Bounds from concavity in the Hubbard model with exchange on the stub chain at n = 2/3

Spin-½ electrons move on an infinite one-dimensional lattice with sites A, B and C in each cell. Each cell's bonds, with the far end's cell offset in brackets, are of two types:
  α (backbone): A–B, B–A(1), with t = 1, J = 2
  β (stubs): A–C, with t = 2, J = 8
Coordination numbers are 3 for A, 2 for B, and 1 for C.

  H = Σ_bonds [−t T_ij + J S_i·S_j] + Σ_sites U d_i,

with T_ij = Σ_σ (c†_iσ c_jσ + h.c.), n_i = n_i↑ + n_i↓, d_i = n_i↑ n_i↓ and S_i the spin at i. Here U = 10. There are n = 2/3 electrons per site, or 2 per cell, and e is the ground-state energy per site. Let x = 2 be the hopping on the β bonds. What do energy bounds at other values of x prove about w = ⟨∂H/∂x⟩ per site, in any ground state at x = 2?

Bounds on e and w are rounded outwards (lower ones down, upper ones up). Gaps come from the printed numbers.

Here w = −(1/3)⟨T_ij on β bonds⟩, averaged over equivalent terms. The ground state at x = 2 is a trial state at any other x, so e(x) ≤ e(2) + (x − 2)w. A lower bound at a larger x therefore limits w from below, and one at a smaller x from above.

Lower bounds come from Anderson's argument. In a symmetry-averaged state equivalent terms have equal means, so one cell of H − μ Σ n_i has the same mean as any cluster operator h with the same total coefficient for each type of term. That mean is at least the lowest level of h over all particle numbers. The coefficients are optimized on the sites B0 A1 B1 C1, and then on A0 B0 C0 A1 B1 C1 A2 C2, there with T_ij and S_i·S_j allowed on further pairs, in 7 s a point. Sites are named by position, so B1 is site B of cell 1. Upper bounds are from matrix-product states of bond dimension up to 56. The gap between the two is given relative to the energy that the upper bound gains over uncorrelated sites, filled at random so as to minimize just the on-site terms. These have energy 0.

At x = 2, with sites numbered from 1 as listed, the coefficients on four sites, at μ = −0.09, round to
  h = −2(T_12 + T_23)/2 − 2 T_24 + 4(S_1·S_2 + S_2·S_3)/2 + 8 S_2·S_4 + 10 d_2 + 10(d_1 + d_3)/2 + 10 d_4 + 0.09 n_2 + 0.09(n_1 + n_3)/2 + 0.09 n_4.
With 0, 1, 2, … electrons the lowest levels are about 0.00, −2.37, −7.132, −7.118, −7.132, −1.95, 3.23, 18.31, 30.54. The proved minimum gives e ≥ [−7.1324 − 0.09 × 2]/3 ≥ −2.4375.

At x = 4, the coefficients on four sites, at μ = −0.025, round to
  h = −2(T_12 + T_23)/2 − 4 T_24 + 4(S_1·S_2 + S_2·S_3)/2 + 8 S_2·S_4 + 10 d_2 + 10(d_1 + d_3)/2 + 10 d_4 + 0.025 n_2 + 0.025(n_1 + n_3)/2 + 0.025 n_4.
The levels are about 0.00, −4.22, −9.634, −9.633, −9.600, −4.50, 0.60, 16.01, 30.15. The proved minimum gives e ≥ [−9.6336 − 0.025 × 2]/3 ≥ −3.2279.

The table's other lower bounds, including all those on 8 sites, come from separate certificates that are not shown. Unless stated otherwise, what follows uses the better lower bound in each row.
x | lower bound, 4 sites | lower bound, 8 sites | upper bound | gap
0 | −2.1072 | −2.1054 | – | –
0.5 | −2.1296 | −2.1277 | – | –
1 | −2.1952 | −2.1930 | −2.1928 | 0.0091%
1.5 | −2.2996 | −2.2973 | – | –
2 | −2.4375 | −2.4352 | −2.4349 | 0.012%
3 | −2.7932 | −2.7910 | – | –
4 | −3.2279 | −3.2259 | −3.2257 | 0.0062%
6 | −4.2468 | −4.2455 | – | –
8 | −5.3838 | −5.3831 | – | –

The chords from x = 2 are:
  to 0: w ≤ (−2.4349 + 2.1054)/2 ≤ −0.164
  to 0.5: w ≤ (−2.4349 + 2.1277)/1.5 ≤ −0.204
  to 1: w ≤ (−2.4349 + 2.1930) ≤ −0.241
  to 1.5: w ≤ (−2.4349 + 2.2973)/0.5 ≤ −0.275
  to 3: w ≥ (−2.7910 + 2.4349) ≥ −0.357
  to 4: w ≥ (−3.2259 + 2.4349)/2 ≥ −0.396
  to 6: w ≥ (−4.2455 + 2.4349)/4 ≥ −0.453
  to 8: w ≥ (−5.3831 + 2.4349)/6 ≥ −0.492
So −0.357 ≤ w ≤ −0.275, from x = 3 and 1.5. The trial state has −0.306 (uncertified). With four sites the range is −0.359 to −0.270.

At x = 1 the best chords go to 1.5 and 0.5: w ≥ (−2.2973 + 2.1928)/0.5 ≥ −0.209 and w ≤ (−2.1928 + 2.1277)/0.5 ≤ −0.130, against −0.171 in the trial state.
At x = 4 the best chords go to 6 and 3: w ≥ (−4.2455 + 3.2257)/2 ≥ −0.510 and w ≤ (−3.2257 + 2.7910) ≤ −0.434, against −0.466 in the trial state.
Thus w falls by at least 0.225 from x = 1 to 4. Concavity also fills in the table: e(2.5) is at least the average of −2.4352 and −2.7910, so at least −2.6131, and at most −2.4349 + 0.5 × (−0.275) ≤ −2.5724.